Two strictly correlated electrons in a dot of 8 squares

In the continuous plane, the density ρ is constant on unit squares, listed with their lowest corners: A (1,0) 0.1, B (2,0) 0.1, C (0,1) 0.1, D (1,1) 0.1, E (2,1) 0.2, F (3,1) 0.7, G (1,2) 0.1, H (2,2) 0.6. Pairs at distance d repel with w = 1/d. V is the least mean repulsion of any plan, a joint distribution of the 2 positions with density ρ.

Bounds on V are rounded outwards (lower ones down, upper ones up). Gaps come from the printed numbers.

With ∫rρ = (5.2, 3.5) and ∫r²ρ ≈ 22.13, the mean d² of a pair is at most about 2(22.13 − 39.29/2) = 4.97, which would need a fixed centre of mass. As w is falling and convex in d², V ≥ 0.448.

A plan on cell centres becomes a continuous one, with the same distances, when all particles slide together across their cells. This one gives V ≤ 0.619:
probability | cells | d² | repulsion, rounded
0.1 | AF | 5 | 0.447
0.1 | BH | 4 | 0.500
0.1 | CE | 4 | 0.500
0.1 | DF | 4 | 0.500
0.1 | EG | 2 | 0.707
0.5 | FH | 2 | 0.707

For a lower bound, take any plan and round each coordinate up or down at random, independently and without bias, to a mesh of spacing h. That adds a variance of h²/6 on average, so if w″ ≤ κ the repulsion rises by at most κh²/6 for each pair and axis, or κh²/3 in all. Lowering 1/d to (3c² − d²)/(2c³) for d < c makes κ = 2/c³. Whatever the plan, each cell's weight goes equally to its corners, giving node occupations m. So for any potential u on the nodes, the rounded plan costs at least the mesh bound, Σmu + min(repulsion − Σu), minimized over all their configurations. For h = 1 and c = 2, with an optimal u rounded:
y = 0, x = 1, 2, 3: m = 0.025, 0.05, 0.025; u = 0.037, 0.131, 0.184
y = 1, x = 0, 1, 2, 3, 4: m = 0.025, 0.075, 0.125, 0.25, 0.175; u = 0, 0.131, 0.298, 0.35, 0.214
y = 2, x = 0, 1, 2, 3, 4: m = 0.025, 0.075, 0.25, 0.375, 0.175; u = 0.017, 0.184, 0.35, 0.434, 0.267
y = 3, x = 1, 2, 3: m = 0.025, 0.175, 0.15; u = 0.121, 0.214, 0.267
Rounded down, Σmu is 0.5758 and the minimum is −0.118, with particles at (3, 0) and (3, 2).

Finer meshes, with upper bounds from sliding plans across cells of side h (the best of which stands for V in gap/V), give
h | nodes | c | mesh bound | κh²/3, rounded up | V ≥ | V ≤ | gap/V | time
1 | 16 | 2 | 0.457 | 0.084 | 0.373 | 0.619 | 48% | 0.01 s
1/2 | 47 | 1.9 | 0.492 | 0.025 | 0.467 | 0.529 | 12% | 0.01 s
1/3 | 94 | 1.8 | 0.502 | 0.013 | 0.489 | 0.521 | 6.2% | 0.03 s
1/4 | 157 | 1.8 | 0.5046 | 0.0072 | 0.4974 | 0.5167 | 3.8% | 0.04 s
1/6 | 331 | 1.7 | 0.5088 | 0.0038 | 0.5050 | 0.5140 | 1.8% | 0.2 s
1/8 | 569 | 1.7 | 0.5093 | 0.0022 | 0.5071 | 0.5130 | 1.2% | 0.4 s

Averages over the finest plan (uncertified):
one electron in | its partner's position | distance
A, around (1.5, 0.5) | (2.9, 2.1) | 2.2
B, around (2.5, 0.5) | (2.7, 2.5) | 2.0
C, around (0.5, 1.5) | (3.0, 1.7) | 2.5
D, around (1.5, 1.5) | (3.5, 1.8) | 2.1
E, around (2.5, 1.5) | (2.6, 2.1) | 1.9
F, around (3.5, 1.5) | (1.9, 2.1) | 1.9
G, around (1.5, 2.5) | (3.3, 1.5) | 2.1
H, around (2.5, 2.5) | (3.0, 1.0) | 1.9